Li²⁺ in a spherical cavity with a screening cloud: hypervirial bounds

In atomic units, H = −½∇² − 3/r + 1 − (1/27)r² acts in the 3D continuum region r < 3, with ψ = 0 at r = 3. The terms after the first two are the potential of a uniform cloud of charge −2 that fills the ball. Use moments of the density to locate E, the lowest level with ℓ = 2, and its force on the wall at r = R = 3, meaning −∂E/∂R at fixed potential. Levels are counted within that sector.

Bounds, including intermediate ones, are rounded outwards (lower ones down, upper ones up), and the e at which the search starts is rounded down. Gaps come from the printed numbers.

With r = 3x and e = 18E, u = r × (radial function) obeys −u″ + Qu = eu, where Q = 6/x² − 18/x + 18 − 6x². Let ∫u² dx = 1 and w = u′(1)². For g(0) = 0, the commutator with g∂ + ∂g gives ⟨Dg⟩ = g(1)w, where Dg = ½g‴ + 2(e − Q)g′ − Q′g. So
  g = x: w = 2e + 18⟨1/x⟩ − 36 + 24⟨x²⟩
  g = x²: w = 4e⟨x⟩ − 12⟨1/x⟩ + 54 − 72⟨x⟩ + 36⟨x³⟩
  g = x³: w = 6e⟨x²⟩ − 21 + 90⟨x⟩ − 108⟨x²⟩ + 48⟨x⁴⟩
  g = x⁴: w = 8e⟨x³⟩ − 24⟨x⟩ + 126⟨x²⟩ − 144⟨x³⟩ + 60⟨x⁵⟩
  g = x⁵: w = 10e⟨x⁴⟩ − 18⟨x²⟩ + 162⟨x³⟩ − 180⟨x⁴⟩ + 72⟨x⁶⟩
  g = x⁶: w = 12e⟨x⁵⟩ + 198⟨x⁴⟩ − 216⟨x⁵⟩ + 84⟨x⁷⟩
  g = x⁷: w = 14e⟨x⁶⟩ + 33⟨x⁴⟩ + 234⟨x⁵⟩ − 252⟨x⁶⟩ + 96⟨x⁸⟩
  g = x⁸: w = 16e⟨x⁷⟩ + 84⟨x⁵⟩ + 270⟨x⁶⟩ − 288⟨x⁷⟩ + 108⟨x⁹⟩
If Dg > 0 inside and g(1) ≤ 0, the two sides have opposite signs, so no level has that e. Dg is linear in e, so checking two energies excludes all between. The windows below are placed knowing the levels, from local-energy bounds.

The terms 1 − (1/27)r² are at least 2/3. Removing the wall at r = 3 lowers every level, to the Coulomb level n = 2 + 1 = 3, so E ≥ −3²/(2·3²) + 2/3 ≥ 0.1666. The search therefore starts at e = 2.

g = x − 2x² + x³ has g(1) = 0 and
  x·Dg = e(2x − 8x² + 6x³) + 42 − 165x + 234x² − 84x³ − 72x⁴ + 48x⁵.
At e = 2 that is 42 − 161x + 218x² − 72x³ − 72x⁴ + 48x⁵, which stays above 2 on 0 < x < 1, coming closest near x = 0.79.
At e = 6 that is 42 − 153x + 186x² − 48x³ − 72x⁴ + 48x⁵, which stays above 0.23 on 0 < x < 1, coming closest near x = 0.76.
This excludes 2 ≤ e ≤ 6.

g = x − 4x³ + 3x⁴ has g(1) = 0 and
  x·Dg = e(2x − 24x³ + 24x⁴) + 18 + 48x − 432x² + 834x³ − 432x⁴ − 192x⁵ + 180x⁶.
At e = 6 that is 18 + 60x − 432x² + 690x³ − 288x⁴ − 192x⁵ + 180x⁶, which stays above 3.6 on 0 < x < 1, coming closest near x = 0.61.
At e = 9 that is 18 + 66x − 432x² + 618x³ − 216x⁴ − 192x⁵ + 180x⁶, which stays above 0.81 on 0 < x < 1, coming closest near x = 0.64.
This excludes 6 ≤ e ≤ 9.

g = x − 4x² + 29x³ − 74x⁴ + 70x⁵ − 22x⁶ has g(1) = 0 and
  x·Dg = e(2x − 16x² + 174x³ − 592x⁴ + 700x⁵ − 264x⁶) + 66 − 861x + 4674x² − 13692x³ + 21852x⁴ − 15564x⁵ + 312x⁶ + 5040x⁷ − 1848x⁸.
At e = 9 that is 66 − 843x + 4530x² − 12126x³ + 16524x⁴ − 9264x⁵ − 2064x⁶ + 5040x⁷ − 1848x⁸, which stays above 4.1 on 0 < x < 1, coming closest near x = 0.27.
At e = 13 that is 66 − 835x + 4466x² − 11430x³ + 14156x⁴ − 6464x⁵ − 3120x⁶ + 5040x⁷ − 1848x⁸, which stays above 0.33 on 0 < x < 1, coming closest near x = 0.60.
This excludes 9 ≤ e ≤ 13.

g = x − 8x² + 122x³ − 872x⁴ + 2533x⁵ − 3462x⁶ + 2244x⁷ − 558x⁸ has g(1) = 0 and
  x·Dg = e(2x − 32x² + 732x³ − 6976x⁴ + 25330x⁵ − 41544x⁶ + 31416x⁷ − 8928x⁸) + 114 − 3030x + 32484x² − 168618x³ + 535626x⁴ − 1061508x⁵ + 1173696x⁶ − 533772x⁷ − 130104x⁸ + 215424x⁹ − 60264x¹⁰.
At e = 29 that is 114 − 2972x + 31556x² − 147390x³ + 333322x⁴ − 326938x⁵ − 31080x⁶ + 377292x⁷ − 389016x⁸ + 215424x⁹ − 60264x¹⁰, which stays above 1.7 on 0 < x < 1, coming closest near x = 0.73.
At e = 37 that is 114 − 2956x + 31300x² − 141534x³ + 277514x⁴ − 124298x⁵ − 363432x⁶ + 628620x⁷ − 460440x⁸ + 215424x⁹ − 60264x¹⁰, which stays above 2.3 on 0 < x < 1, coming closest near x = 0.39.
This excludes 29 ≤ e ≤ 37.

Local-energy bounds show that the lowest level is the only one between e = 13 and 29, with the next Δ ≈ 42.6 higher. For each degree of g, linear programs extend chains of excluded windows inwards from those two values until the steps become small, each aimed part of the way to the known level and checked exactly. On what is left, any g with g(1) = 1 puts w between the extremes of Dg.
degree | new windows | e ≥ | e ≤ | gap/Δ | w ≥ | w ≤ | seconds
4 | 0 | 13 | 29 | 0.38 | 29 | 67 | 0.07
6 | 3 | 14 | 29 | 0.35 | 33 | 67 | 0.1
8 | 17 | 17.4 | 18.9 | 0.035 | 40.4 | 43.7 | 0.4
10 | 18 | 17.935 | 18.018 | 0.0019 | 41.47 | 41.67 | 0.6
12 | 14 | 17.9953 | 17.9992 | 9.2e-5 | 41.6146 | 41.6232 | 0.7
The best of these give 0.99973 ≤ E ≤ 0.99996, and the force w/(2R³) = w/54 lies between 0.77064 and 0.77080.

The eigenfunction has e ≈ 18.00, ⟨1/x⟩ ≈ 1.802, ⟨x⟩ ≈ 0.6002 and ⟨x²⟩ ≈ 0.3831 (uncertified), so the first relation reads w ≈ 36.00 + 32.44 − 36.00 + 9.19 ≈ 41.6.